Weighted clusters for the spin-1/2 Heisenberg model on a partly bond-decorated Shastry–Sutherland lattice, J = (1, 0.8)

Spins 1/2 sit on the infinite Shastry–Sutherland lattice with an extra site on each bond of one kind. Its 2D cell has six sites (A1 to A4, B1, B2), and A2(0,1) is A2 shifted by (0,1) cells. Each cell's twelve bonds form two symmetry classes:
class 1, J₁ = 1: A1–A2, A1–A2(0,1), A1–A3, A1–A3(−1,0), A2–A4, A2–A4(−1,0), A3–A4, A3–A4(0,1) (original bonds, making a connected net)
class 2, J₂ = 0.8: A1–B1, A2–B2, A3–B2, A4–B1(1,−1) (making three-site paths)
H = Σ J Sᵢ·Sⱼ counts each bond once, with ħ = 1. Bound the ground-state energy per site, e.

Bounds are rounded outwards (lower ones down, upper ones up). Unless stated otherwise, gaps and percentages come from the printed numbers.

Let c₁, c₂ be the means of ⟨S·S⟩ over each class. Then e = (4/3)c₁ + (8/15)c₂. Adding angular momenta shows 2c₂ ≥ −1 on a two-arm star (B1, A1, A4(−1,1)) and 4c₁ + c₂ ≥ −7/4 on a five-arm star (A1, A2, A3, B1, A2(0,1), A3(−1,0)). Multiplying by 0.1 and 1/3 and summing gives e ≥ −0.6834.

Any state bounds e from above. These repeat a unit along the given cell vectors, perhaps with commuting or disjoint gates on top, so that interval arithmetic can evaluate them on the infinite lattice.
optimized unit | repeated by | e ≤
six unentangled spins | (1,0) (0,1) | −0.4666
six spins with 12 commuting gates exp(−iθSᶻSᶻ), one a bond, in local axes | (1,0) (0,1) | −0.5809
one 12-site cluster | (1,1) (1,−1) | −0.5550
one 12-site cluster joined by two 4-site gates | (1,1) (1,−1) | −0.5862

For Anderson's cluster bound, spread one cell's total couplings, 8 for c₁ and 3.2 for c₂, over the matching terms in a cluster, to make an operator W. Averaged over its symmetry copies, ⟨W⟩ = 6e in the ground state, so e ≥ λ/6 for its lowest eigenvalue λ. The weights can be tuned, and other terms added with weights that cancel over equivalent places, since neither changes that average. These are six of 50 clusters tried with tuned weights, each the best trade-off of bound and simplicity in its size range, except V, picked as a weaker contrast:
I, B1 with its two neighbours and two further sites: B1, A1, A4(−1,1), A2(0,1), A3(−1,0)
II, A1 with its five neighbours and two further sites: A1, B1, A2, A3, B2, A4(−1,1), A2(0,1), A3(−1,0)
III, B1 with its two neighbours and eight further sites: B1, A1, A4(−1,1), A2(0,1), A3(−1,0), A2, A3, A2(−1,1), A3(−1,1), B2, B2(−1,1)
IV, A1 with its five neighbours and seven further sites: A1, B1, A2, A3, B2, A4, A4(−1,1), A2(0,1), A3(−1,0), A4(−1,0), A4(0,1), B2(−1,0), B2(0,1)
V, B1 with its two neighbours and ten further sites: B1, A1, A4(−1,1), A2(0,1), A3(−1,0), A2, A3, A2(−1,1), A3(−1,1), A1(−1,0), A1(0,1), A4(−1,0), A4(0,1)
VI, B1 with its two neighbours and twelve further sites: B1, A1, A4(−1,1), A2(0,1), A3(−1,0), A2, A3, A2(−1,1), A3(−1,1), B2, B2(−1,1), A4, A1(−1,1), B2(−1,0), B2(0,1)

The table has certified lower bounds on e, with the number of free weights in brackets. The gap is from a row's best bound to the best trial state's energy, relative to that energy's magnitude, 0.5862.
cluster | sites | bonds by class | equal weights | tuned weights | added pair terms | added four-site terms | gap | seconds
I | 5 | 4+2 | −0.7802 | none free | none free | none free | 33% | <0.1
II | 8 | 6+4 | −0.7165 | −0.6589 (4) | −0.6588 (6) | −0.6588 (11) | 12% | 0.2
III | 11 | 8+6 | −0.6856 | −0.6506 (2) | −0.6430 (4) | −0.6428 (6) | 9.7% | 0.4
IV | 13 | 12+6 | −0.6746 | −0.6470 (8) | −0.6349 (25) | not run | 8.3% | 3
V | 13 | 16+2 | −0.7373 | −0.6518 (3) | −0.6404 (10) | not run | 9.2% | 1
VI | 15 | 12+8 | −0.7092 | −0.6473 (4) | −0.6367 (12) | not run | 8.6% | 12
On IV, tuned weights close 31% of the gap from −0.6746 and added pair terms 14%. The 13 sites of IV beat the 15 of VI by 0.0018.

Number the sites of IV from 1 to 13. Each row's terms share its weight evenly.
for | terms | equal weight | mean in a ground state of that W | tuned weight
c₁ | 1–3, 1–4 | 4/3 | −0.297 | 3.2
c₁ | 1–8, 1–9 | 4/3 | −0.307 | 3.2
c₁ | 3–6, 4–6 | 4/3 | −0.400 | 0.4
c₁ | 3–10, 4–11 | 4/3 | −0.374 | 0.4
c₁ | 7–8, 7–9 | 4/3 | −0.325 | 0.4
c₁ | 8–11, 9–10 | 4/3 | −0.402 | 0.4
c₂ | 1–2 | 8/15 | −0.365 | 1.8
c₂ | 2–7 | 8/15 | −0.481 | 0.2
c₂ | 3–5, 4–5 | 16/15 | −0.363 | 0.6
c₂ | 8–13, 9–12 | 16/15 | −0.377 | 0.6
Equal weights let c₁ be −0.402 on 8–11 but −0.297 on the equivalent 1–3. Tuning gives these two terms the weights 0.20 and 1.6, and both means become −0.331 in a mixture of the tuned W's lowest states. For total Sᶻ = 1/2, 3/2, 5/2, 7/2, 9/2, W's lowest levels are −3.8822, −3.8822, −3.6209, −3.2499, −2.7642, and no other sector goes below the least of them. With these rounded weights, interval Cholesky factorization proves W ≥ −3.8822, so e ≥ −0.6471. The table's −0.6470 comes from a separate certificate, with the weights tuned to seven decimals.

That optimum still tells apart operators that the lattice makes equivalent. Added terms equalize the sets (a), (b) and (c) in turn, each the best of up to four tried, using five of the 17 further free weights.
set | added terms | mean just before its turn | weight
(a) | S·S on 1–12, 1–13 | 0.198 | −1.259
(a) | S·S on 2–3, 2–4 | 0.234 | 0.611
(a) | S·S on 5–10, 5–11 | 0.236 | 0.32
(a) | S·S on 7–12, 7–13 | 0.234 | 0.328
(b) | S·S on 1–6 | 0.205 | −0.607
(b) | S·S on 8–9 | 0.230 | 0.607
(c) | S·S on 1–10, 1–11 | 0.199 | −0.793
(c) | S·S on 3–9, 4–8 | 0.229 | 0.793
The ten earlier weights are now 3.674, 3.427, 0.206, 0.324, 0.222, 0.147, 2.31, 0.242, 0.451, 0.197. With this rounding, W ≥ −3.8388, so e ≥ −0.6398, a gain of 0.0073. With unrounded weights, the three steps bring 59%, 12% and 29% of the gain. The table's −0.6349 comes from a separate certificate, with all 25 free weights tuned to seven decimals.

The best lower bound is the table's entry for IV with added pair terms, whose certificate isn't printed. So −0.6349 ≤ e ≤ −0.5862, which is 0.1196 to 0.1683 below the unentangled state's −0.4666. Quantum Monte Carlo on 864 sites at temperature 1/40 gives an uncertified −0.6022 ± 0.0001, 67% of the way from the lower bound to the upper.
uncertified mean | optimum of cluster IV | best trial state | difference × coefficient in e
c₁ | −0.3179 | −0.3025 | 0.0205
c₂ | −0.3956 | −0.3428 | 0.0282
The last column adds up to 0.0487, which is cluster IV's gap.

Retuning cluster IV, without added terms, at other values of J₂ gives these bounds, beside its uncertified means:
J₂ | e ≥ | c₁ | c₂
0.2 | −0.5193 | −0.37 | −0.23
0.4 | −0.5546 | −0.36 | −0.30
0.6 | −0.5979 | −0.34 | −0.35
1 | −0.7006 | −0.32 | −0.41
1.2 | −0.7572 | −0.31 | −0.43
1.6 | −0.8765 | −0.29 | −0.46
Used as a trial state at another J₂, the original ground state has energy e + ((2/3)c₂)(J₂ − 0.8), which can't be below that row's bound. Since e ≤ −0.5862, J₂ = 1.6 gives c₂ ≥ (−0.8765 + 0.5862)/(8/15) ≥ −0.545 and J₂ = 0.2 gives c₂ ≤ (−0.5193 + 0.5862)/(−0.4) ≤ −0.167.